Weighted clusters for the transverse-field Ising ferromagnet on the rectangular lattice, J = (−0.3, −1), h = 2

Spins 1/2 with Pauli matrices X, Y, Z sit on the infinite rectangular lattice (a square lattice of coupled chains). Its 2D cell has one site (A), and A(1,0) is A shifted by (1,0) cells. Each cell's two bonds form two symmetry classes:
class 1, J₁ = −0.3: A–A(1,0) (making chains)
class 2, J₂ = −1: A–A(0,1) (making chains)
H = Σ J ZᵢZⱼ − h Σ Xᵢ counts each bond once, with h = 2. Bound the ground-state energy per site, e.

Bounds are rounded outwards (lower ones down, upper ones up). Unless stated otherwise, gaps and percentages come from the printed numbers.

Let z₁, z₂ be the means of ⟨ZZ⟩ over each class and x that of ⟨X⟩ over the sites. Then e = −0.3 z₁ − z₂ − 2x. A site's X term anticommutes with its half of its bonds, of norm 1.3. Their squares add, so e ≥ −√(2² + 1.3²) ≥ −2.3854.

Any state bounds e from above. These repeat a unit along the given cell vectors, perhaps with commuting or disjoint gates on top, so that interval arithmetic can evaluate them on the infinite lattice.
optimized unit | repeated by | e ≤
one unentangled spin | (1,0) (0,1) | −2.0692
one spin with 2 commuting gates exp(−iθSᶻSᶻ), one a bond, in local axes | (1,0) (0,1) | −2.1291
one 16-site cluster | (4,0) (1,4) | −2.1230
one 16-site cluster joined by two 4-site gates | (3,2) (2,−4) | −2.1300

For Anderson's cluster bound, spread one cell's total couplings, −0.3 for z₁, −1 for z₂ and −2 for x, over the matching terms in a cluster, to make an operator W. Averaged over its symmetry copies, ⟨W⟩ = e in the ground state, so e ≥ λ for its lowest eigenvalue λ. The weights can be tuned, and other terms added with weights that cancel over equivalent places, since neither changes that average. These are six of 43 clusters tried with tuned weights, each the best trade-off of bound and simplicity in its size range, except III, picked as a weaker contrast:
I, A with its four neighbours: A, A(0,1), A(0,−1), A(1,0), A(−1,0)
II, A with its four neighbours and two further sites: A, A(0,1), A(0,−1), A(1,0), A(−1,0), A(0,2), A(0,−2)
III, a class-1 bond with two of its six neighbours and four further sites: A, A(1,0), A(−1,0), A(2,0), A(−1,1), A(−1,−1), A(2,1), A(2,−1)
IV, A with its four neighbours and four further sites: A, A(−1,0), A(1,0), A(0,1), A(0,−1), A(−1,1), A(−1,−1), A(0,2), A(0,−2)
V, A with its four neighbours and six further sites: A, A(0,1), A(0,−1), A(1,0), A(−1,0), A(0,2), A(0,−2), A(1,1), A(1,−1), A(−1,1), A(−1,−1)
VI, A with its four neighbours and eight further sites: A, A(0,1), A(0,−1), A(1,0), A(−1,0), A(0,2), A(0,−2), A(0,3), A(0,−3), A(1,1), A(1,−1), A(−1,1), A(−1,−1)

The table has certified lower bounds on e, with the number of free weights in brackets. The gap is from a row's best bound to the best trial state's energy, relative to that energy's magnitude, 2.1300.
cluster | sites | bonds by class | equal weights | tuned weights | added pair terms | added three-site terms | gap | seconds
I | 5 | 2+2 | −2.3413 | −2.2033 (2) | none free | none free | 3.4% | 0.1
II | 7 | 2+4 | −2.2714 | −2.1811 (4) | −2.1792 (9) | −2.1792 (23) | 2.3% | 0.7
III | 8 | 3+4 | −2.2817 | −2.2162 (3) | −2.2126 (8) | −2.2124 (17) | 3.9% | 0.7
IV | 9 | 4+6 | −2.2348 | −2.1718 (9) | −2.1653 (38) | −2.1651 (211) | 1.6% | 43
V | 11 | 6+8 | −2.2117 | −2.1661 (7) | −2.1606 (31) | −2.1606 (187) | 1.4% | 47
VI | 13 | 6+10 | −2.2082 | −2.1617 (9) | −2.1570 (50) | not run | 1.3% | 27
On VI, tuned weights close 59% of the gap from −2.2082 and added pair terms 6.0%. The 7 sites of II beat the 8 of III by 0.0332.

Number the sites of V from 1 to 11. Each row's terms share its weight evenly.
for | terms | equal weight | mean in a ground state of that W | tuned weight
z₁ | 1–4, 1–5 | −0.1 | 0.298 | −0.18
z₁ | 2–8, 2–10, 3–9, 3–11 | −0.2 | 0.249 | −0.12
z₂ | 1–2, 1–3 | −0.25 | 0.442 | −0.66
z₂ | 2–6, 3–7 | −0.25 | 0.366 | −0.24
z₂ | 4–8, 4–9, 5–10, 5–11 | −0.5 | 0.385 | −0.1
x | 1 | −2/11 | 0.788 | −0.77
x | 2, 3 | −4/11 | 0.815 | −0.84
x | 4, 5 | −4/11 | 0.840 | −0.19
x | 6, 7 | −4/11 | 0.926 | −0.1
x | 8, 9, 10, 11 | −8/11 | 0.902 | −0.1
Equal weights let x be 0.788 on site 1 but 0.926 on the equivalent site 6. Tuning gives these two terms the weights −0.77 and −0.050, and both means become 0.878 in a mixture of the tuned W's lowest states. With these rounded weights, interval Cholesky factorization proves W ≥ −2.1661, so e ≥ −2.1661.

That optimum still tells apart operators that the lattice makes equivalent. Added terms equalize the sets (a), (b) and (c) in turn, each the best of up to four tried, using six of the 24 further free weights.
set | added terms | mean just before its turn | weight
(a) | Z₁Z₈, Z₁Z₉, Z₁Z₁₀, Z₁Z₁₁ | 0.181 | −0.12
(a) | Z₂Z₄, Z₃Z₄, Z₂Z₅, Z₃Z₅ | 0.204 | 0.04
(a) | Z₆Z₈, Z₇Z₉, Z₆Z₁₀, Z₇Z₁₁ | 0.279 | 0.08
(b) | Z₁Z₆, Z₁Z₇ | 0.221 | −0.06
(b) | Z₂Z₃ | 0.230 | 0.05
(b) | Z₈Z₉, Z₁₀Z₁₁ | 0.292 | 0.01
(c) | Y₁Y₈, Y₁Y₉, Y₁Y₁₀, Y₁Y₁₁ | −0.022 | −0.03
(c) | Y₂Y₄, Y₃Y₄, Y₂Y₅, Y₃Y₅ | −0.021 | −0.01
(c) | Y₆Y₈, Y₇Y₉, Y₆Y₁₀, Y₇Y₁₁ | −0.004 | 0.04
The ten earlier weights are now −0.22, −0.08, −0.75, −0.15, −0.1, −1.12, −0.6, −0.19, −0.02, −0.07. With this rounding, W ≥ −2.1617, so e ≥ −2.1617, a gain of 0.0044. With unrounded weights, the three steps bring 69%, 20% and 11% of the gain. The table's −2.1606 comes from a separate certificate, with all 31 free weights tuned to seven decimals.

The best lower bound is the table's entry for VI with added pair terms, whose certificate isn't printed. So −2.1570 ≤ e ≤ −2.1300, which is 0.0608 to 0.0878 below the unentangled state's −2.0692. Quantum Monte Carlo on 900 sites at temperature 1/10 gives an uncertified −2.1463 ± 0.0006, 40% of the way from the lower bound to the upper.
uncertified mean | optimum of cluster VI | best trial state | difference × coefficient in e
z₁ | 0.2084 | 0.1051 | 0.0310
z₂ | 0.3265 | 0.3079 | 0.0186
x | 0.8840 | 0.8953 | −0.0226
The last column adds up to 0.0270, which is cluster VI's gap.

Retuning cluster V, without added terms, at other values of h gives these bounds, beside its uncertified means:
h | e ≥ | z₁ | z₂ | x
0.5 | −1.3484 | 0.96 | 0.96 | 0.19
1 | −1.4975 | 0.83 | 0.84 | 0.41
1.5 | −1.7671 | 0.52 | 0.59 | 0.68
2.5 | −2.6229 | 0.13 | 0.24 | 0.94
3 | −3.0987 | 0.09 | 0.19 | 0.96
4 | −4.0716 | 0.05 | 0.13 | 0.98
Used as a trial state at another h, the original ground state has energy e + (−x)(h − 2), which can't be below that row's bound. Since e ≤ −2.1300, h = 3 gives x ≤ (−3.0987 + 2.1300)/(−1) ≤ 0.969 and h = 1.5 gives x ≥ (−1.7671 + 2.1300)/0.5 ≥ 0.725.